A strict-correlation bound on the ground state of three electrons hopping on 6 sites of a diamond lattice

A finite lattice model has three spin-polarized electrons, at most one per site. With coordinates in units of 1/√3, the sites are A (1,1,0), B (3,3,0), C (0,0,1), D (2,2,1), E (1,3,2), F (2,4,3). The Coulomb pair energy 60/r is rounded to w = 60, 37, 31, 24, 21 at squared distances r² = 1, 8/3, 11/3, 19/3, 8. A uniform field, adding 18 per unit of the first coordinate, gives the rounded site energies v = A 18, B 54, C 0, D 36, E 18, F 36. With n_i counting the particles on site i, the Hamiltonian is Ĥ = T + Σ v_i n_i + W, where W is the total repulsion and T hops with amplitude −t = −20 along the bonds AC, AD, BD, DE, EF. E₀ is its lowest eigenvalue.

Bounds are rounded outwards (lower ones down, upper ones up). Gaps come from the printed numbers.

The pair energies are
   B  C  D  E  F
A 37 60 60 37 24
B    24 60 37 31
C       37 31 21
D          60 37
E             60

Upper bounds. Without hopping, the best configuration (list of occupied sites) is ACF, with repulsion 60 + 24 + 21 = 105 and site energy 54, so E₀ ≤ 159. A trial vector from diagonalizing 20 states gives E₀ ≤ 110.545, with ⟨n⟩ = A 0.29, B 0.33, C 0.89, D 0.44, E 0.42, F 0.63. Gaps are relative to the 48.455 that hopping gains.

Lower bounds. For any potential u, Ĥ = (T + Σ (v_i + u_i) n_i) + (W − Σ u_i n_i). The first part describes free fermions, and is at least the sum of its lowest filled levels, which are rounded down here. The second is classical, and is at least its minimum over the 20 configurations.
1. Take u = 0. The filled levels sum to −17.244 − 3.247 + 19.383 = −1.108. The classical minimum is 76, at BCF. So E₀ ≥ 74.892 (gap 74%).
2. Take u = −v, which leaves bare hopping. The filled levels sum to −38.638 − 20.000 − 10.353 = −68.991. The classical minimum is 105 + 54 = 159, at ACF. So E₀ ≥ 90.009 (gap 42%).
3. Take the mean field of the trial occupations, Σ_{j≠i} w_ij ⟨n_j⟩, rounded and shifted: u = (55, 26, 0, 51, 47, 9). The filled levels sum to −5.441 + 29.599 + 52.378 = 76.536. The classical minimum is 111 − 128 = −17, at ABE. So E₀ ≥ 59.536 (gap 105%).
4. Maximize over u, which is Kohn–Sham theory with the strictly correlated functional, and round: u = (36, 0, 17, 26, 33, 10). The filled levels sum to 6.123 + 20.469 + 37.699 = 64.291. The classical minimum is 111 − 69 = 42, at ABE (tied with ACE, ACF, AEF, BCE and CDF). So E₀ ≥ 106.291 (gap 8.8%).

Before u is rounded, mixtures of the free ground states and of the classical minima share one density, A 0.27, B 0.36, C 0.87, D 0.45, E 0.45, F 0.59 (uncertified; rounding makes them total 2.99). The determinant of the filled levels is itself a trial state, with energy at most 111.3. The gap of 4.254 has two sources: the trial vector lies 0.510 above step 4's sum of levels and 3.744 above its classical minimum. Eight of the vector's likeliest configurations are
configuration | repulsion W | Σu | W − Σu above its minimum | probability
CDF | 37 + 21 + 37 = 95 | 53 | 0 | 0.264
BCF | 24 + 31 + 21 = 76 | 27 | 7 | 0.139
BCE | 24 + 37 + 31 = 92 | 50 | 0 | 0.128
CDE | 37 + 31 + 60 = 128 | 76 | 10 | 0.124
ACF | 60 + 24 + 21 = 105 | 63 | 0 | 0.105
ACE | 60 + 37 + 31 = 128 | 86 | 0 | 0.075
CEF | 31 + 21 + 60 = 112 | 60 | 10 | 0.049
ADF | 60 + 24 + 37 = 121 | 72 | 7 | 0.032

Changing the hopping, with u optimized anew and each gap relative to that hopping's gain:
t | E₀ ≥, with u = 0 | E₀ ≥, best u | E₀ ≤ | gap
1 | 111.8 | 158.624 | 158.683 | 19%
3 | 110.5 | 155.44 | 156.42 | 38%
10 | 99.6 | 136.64 | 139.90 | 17%
20 | 74.8 | 106.291 | 110.545 | 8.8%
30 | 44.7 | 74.08 | 79.04 | 6.2%
100 | −190.6 | −163.08 | −156.02 | 2.2%